Relaxation of a shock in a biased exclusion process with up to 3 particles a site

A particle hops from a site with a to a neighbour with b at rate u(a)v(b) times 9/10 to the right and 1/10 to the left, where u(1…3) = 1, 1, 3 and v(0…2) = 3, 3, 1. Detailed balance makes minus the generator similar to a symmetric H = Σhᵢ on the infinite chain. Bound Δ, the infimum of its positive spectrum over finite changes to the empty chain, the full chain and the kink that is empty on the left and full on the right.

All bounds are rounded outwards (lower ones down, upper ones up). The percentage width comes from the printed bounds, as does the percentage after “at least”, which is rounded down.

By occupations, minus the generator has these nonzero blocks on one bond:
01 10 (and 1 more with this spectrum): [[3,−3], [−27,27]]/10, eigenvalues 0, 3
02 11 20: [[3,−3,0], [−27,30,−3], [0,−27,27]]/10, eigenvalues 0, 21/10, 39/10
03 12 21 30: [[9,−9,0,0], [−9,12,−3,0], [0,−27,28,−1], [0,0,−81,81]]/10, characteristic polynomial x(50x³ − 650x² + 2211x − 2079), eigenvalues 0, 1.60, 3.15, 8.25
13 22 31: [[9,−9,0], [−9,10,−1], [0,−81,81]]/10, characteristic polynomial x(100x² − 1000x + 1467), eigenvalues 0, (50 − √1033)/10, (50 + √1033)/10
The largest eigenvalue of any block is at most 83/10. The slowest blocks on two bonds are
001 010 100 (and 1 more with this spectrum): [[3,−3,0], [−27,30,−3], [0,−27,27]]/10, eigenvalues 0, 21/10, 39/10
002 011 020 101 110 200: [[3,−3,0,0,0,0], [−27,33,−3,−3,0,0], [0,−27,30,0,−3,0], [0,−27,0,30,−3,0], [0,0,−27,−27,57,−3], [0,0,0,0,−27,27]]/10, characteristic polynomial x(x − 3)(50x² − 300x + 369)(50x² − 450x + 819), eigenvalues 0, (30 − 9√2)/10, (45 − 3√43)/10, 3, (30 + 9√2)/10, …
3 particles: eigenvalues 0, 1.44, 2.27, 2.97, 3.35, …
4 particles: eigenvalues 0, 1.69, 2.13, 3.11, 3.35, …
5 particles: eigenvalues 0, 1.23, 2.67, 3.11, 4.01, …
6 particles: eigenvalues 0, 1.05, 2.01, 3.57, 4.61, …
133 223 232 313 322 331: [[9,−9,0,0,0,0], [−9,13,−3,−1,0,0], [0,−27,30,0,−3,0], [0,−81,0,90,−9,0], [0,0,−27,−9,37,−1], [0,0,0,0,−81,81]]/10, eigenvalues 0, 1.55, 2.76, 4.16, 8.25, …

Upper bounds. A lone particle or hole has the band w(1 − (3/5)cos k), with w = 3, so Δ ≤ 6/5. A kink's sector has exactly one zero mode, so by min–max the second level of any truncation is at least Δ. The configurations …0033…, …001233…, …0010233…, …002133…, …0013233… give [[9,−9,0,0,0], [−9,18,−3,−3,−3], [0,−27,36,0,0], [0,−27,0,40,0], [0,−27,0,0,42]]/10, whose lowest level is about 0.121 and whose second is at most 1.71. A droplet, a few particles in the empty chain or holes in the full one, has no zero mode, so its first level counts. It is taken up to translation, at k = 0. Keeping more and more configurations:
sector of | configurations kept | Δ ≤ | seconds, including any abandoned larger truncations
…0033… | 5, 22, 198 | 1.71, 1.08, 0.8872 | 0.7
…00133… | 7, 27, 232 | 1.77, 1.47, 1.14 | 0.9
…00233… | 7, 27, 232 | 2.12, 1.12, 0.922 | 0.8
…00200… | 3, 5, 9, 15, 31 | 1.99, 1.93, 1.93, 1.93, 1.93 | 0.05
…00300… | 6, 15, 45, 120, 496 | 2.87, 2.67, 2.65, 2.65, 2.65 | 1
…003100… | 10, 31, 122, 441 | 3.28, 3.07, 3.04, 3.04 | 1
…33133… | 3, 5, 9, 15, 31 | 2.56, 2.28, 2.22, 2.22, 2.22 | 0.05
…33033… | 6, 15, 45, 120, 496 | 3.91, 3.12, 3.02, 3.02, 3.02 | 1
…330233… | 10, 31, 122, 441 | 5.01, 4.00, 3.70, 3.69 | 1

Lower bounds. Let εₘ be the least nonzero level of m consecutive terms with open ends. Terms more than 1 apart commute, so their products are ≥ 0, and ‖h‖ ≤ 8.3. Squaring the block and adding its translates, as Knabe did, then gives Δ ≥ (mεₘ − 8.3)/(m − 1), which no length below makes positive. More flexibly, a semidefinite program makes Σᵢⱼhᵢhⱼ/(m − |i − j|) − γΣhᵢ/m + Y⊗1 − 1⊗Y ≥ 0 on the block, where Y acts on the excited states of m − 1 terms, within each class of strings that they connect. Over all translates Y cancels and only distant products are missing, so H² ≥ γH and Δ ≥ γ.
m | largest matrix | εₘ ≥ | particles in it | unknowns in Y | γ | seconds
2 | 12 | 1.053 | 6 | 14 | 0.745 | 0.05
3 | 44 | 0.9567 | 9 | 258 | 0.871 | 0.2
4 | 155 | 0.9235 | 9 | 3918 | 0.8793 | 16
5 | 580 | 0.9011 | 12 | – | not run | 1

What mattered at m = 3. Each version of that inequality is limited by a worst block state (uncertified), whose products at distance 0, 1, … add up to about the best γ, in units of its energy. With Y = 0 it has 47, 44, 9% of its energy on successive terms, whereas Y forces equal shares.
version | % of its energy in the leading parts of h, by particles n on the bond | products by distance | γ
Y = 0 | n = 4: 35, n = 5: 33, n = 3: 32 | 2.222, −1.861, 0.003 | 0.364
no products beyond distance 1 | n = 3: 39, n = 5: 28, n = 4: 26, n = 1: 4, the rest: 3 | 2.156, −1.292 | 0.864
full | n = 3: 39, n = 5: 28, n = 4: 27, n = 1: 3, the rest: 3 | 2.153, −1.284, 0.002 | 0.871

So 0.8793 ≤ Δ ≤ 0.8872, a width of 0.89% of the upper bound. The sector of …0033… therefore has a level at least 26% below the lone particle's and hole's bands.